An electron and two charges in a hard spheroid

Let r₁ and r₂ be the distances from z = −0.5 and z = 0.5 on the axis. An electron is kept to r₁ + r₂ < 1.5, with ψ = 0 on the boundary and H = −½∇² + 1/r₁ − 1/r₂, in effective atomic units. Enclose E, the lowest level with L_z = 1, in the 3D continuum.

Bounds are rounded outwards (lower ones down, upper ones up), as are the least and greatest ratios before they are added. Gaps come from the printed numbers.

Removing the wall and the repulsion gives E ≥ −1/8.

With ξ, η = (r₁ ± r₂) and ψ = (x + iy) f(ξ)g(η), 2r₁r₂(H − ε)ψ/ψ = α(ξ) + β(η), where
  αf = (1 − ξ²)f″ − 4ξf′ − ½εξ²f,
  βg = (η² − 1)g″ + 4ηg′ + (½εη² − 2η)g.
For positive f and g that vanish at the wall, min α + min β ≥ 0 proves E ≥ ε, and max α + max β ≤ 0 proves E ≤ ε, since (H − ε)ψ/ψ then has one sign (Barta). Put ξ = 1 + ½t in f and η = 1 − 2t in g, with derivatives in t from now on. When a quotient's numerator and denominator are expanded in t^j(1 − t)^(n − j), it is a weighted mean of the ratios of their coefficients.

At ε = 27:
  αf = −(4t + t²)f″ − (8 + 4t)f′ − (13.5 + 13.5t + 3.375t²)f, and a finite α needs f″(1) = −(12/5)f′(1),
  f = (1 − t)(12 − 8t + t²) = 12 − 20t + 9t² − t³,
  α = (−2 − 30t + 36t² + 13.5t³ − 3.375t⁴)/(12 − 8t + t²),
  with ratios −2/12 ≈ −0.167, −38/40 ≈ −0.950, −66/49 ≈ −1.347, −12.5/26 ≈ −0.481, 14.125/5 ≈ 2.825.
  βg = −(t − t²)g″ − (2 − 4t)g′ + (11.5 − 50t + 54t²)g,
  g = 2 + 9t + 4t² − 26t³ − 14t⁴ + 49t⁵ − 27t⁶ + 4t⁷,
  β = (5 + 15.5t + 56t² − 201t³ − 507t⁴ + 2953.5t⁵ − 5198.5t⁶ + 4322t⁷ − 1658t⁸ + 216t⁹)/(2 + 9t + 4t² − 26t³ − 14t⁴ + 49t⁵ − 27t⁶ + 4t⁷),
  with ratios 5/2 ≈ 2.500, 60.5/27 ≈ 2.241, 360/148 ≈ 2.432, 1045/422 ≈ 2.476, 961/670 ≈ 1.434, 1078.5/611 ≈ 1.765, 773.5/321 ≈ 2.410, 152.5/95 ≈ 1.605, 24.5/15 ≈ 1.633, 3.5/1 ≈ 3.500.
Since −1.35 + 1.43 > 0, E ≥ 27.

At ε = 32:
  αf = −(4t + t²)f″ − (8 + 4t)f′ − (16 + 16t + 4t²)f,
  f = (1 − t)(23 − 12t − 3t² + 2t³) = 23 − 35t + 9t² + 5t³ − 2t⁴,
  α = (−88 + 28t + 22t² + 8t³ − 20t⁴ − 8t⁵)/(23 − 12t − 3t² + 2t³),
  with ratios −88/23 ≈ −3.826, −412/103 ≈ −4.000, −746/179 ≈ −4.168, −638/151 ≈ −4.225, −266/62 ≈ −4.290, −58/10 ≈ −5.800.
  βg = −(t − t²)g″ − (2 − 4t)g′ + (14 − 60t + 64t²)g,
  g = 2 + 11t + 7t² − 37t³ − 2t⁴ + 34t⁵ − 14t⁶,
  β = (6 + 36t + 80t² − 860t³ + 1564t⁴ + 176t⁵ − 3120t⁶ + 3016t⁷ − 896t⁸)/(2 + 11t + 7t² − 37t³ − 2t⁴ + 34t⁵ − 14t⁶),
  with ratios 6/2 ≈ 3.000, 84/27 ≈ 3.111, 500/140 ≈ 3.571, 712/348 ≈ 2.046, 144/443 ≈ 0.325, 1028/293 ≈ 3.509, 316/98 ≈ 3.224, 40/16 ≈ 2.500, 2/1 ≈ 2.000.
Since −3.82 + 3.58 < 0, E ≤ 32.

Polynomials fitted to flatten α and β do better, and are checked exactly. Numerical solutions guide the fits and each ε. The ranges are taken at ε ≈ E, and gaps are relative to the rise 29.4 above the free level for charge 1.
degree | range of α | range of β | lower | upper | relative gap | seconds
2 | 8.9 | 5.9 | 23 | 49 | 0.88 | 0.07
3 | 1.8 | 4.1 | 25 | 44 | 0.65 | 0.1
4 | 0.20 | 1.1 | 28.3 | 30.6 | 0.078 | 0.2
6 | 0.0012 | 0.094 | 29.15 | 29.32 | 0.0058 | 0.1
8 | 4.5e-6 | 0.0048 | 29.2284 | 29.2362 | 2.7e-4 | 0.2
11 | 2.2e-10 | 3.6e-5 | 29.232274 | 29.232333 | 2.0e-6 | 0.2
15 | 4.1e-15 | 1.0e-8 | 29.232303293 | 29.232303310 | 5.8e-10 | 0.3
α and β approach the separation constants −2.170 and 2.170 (uncertified).

Varying the wall's ξ:
wall's ξ | lower | upper
1.35 | 43.37256 | 43.37257
1.5 | 29.23230 | 29.23231
1.7 | 19.73014 | 19.73015
1.9 | 14.47049 | 14.47050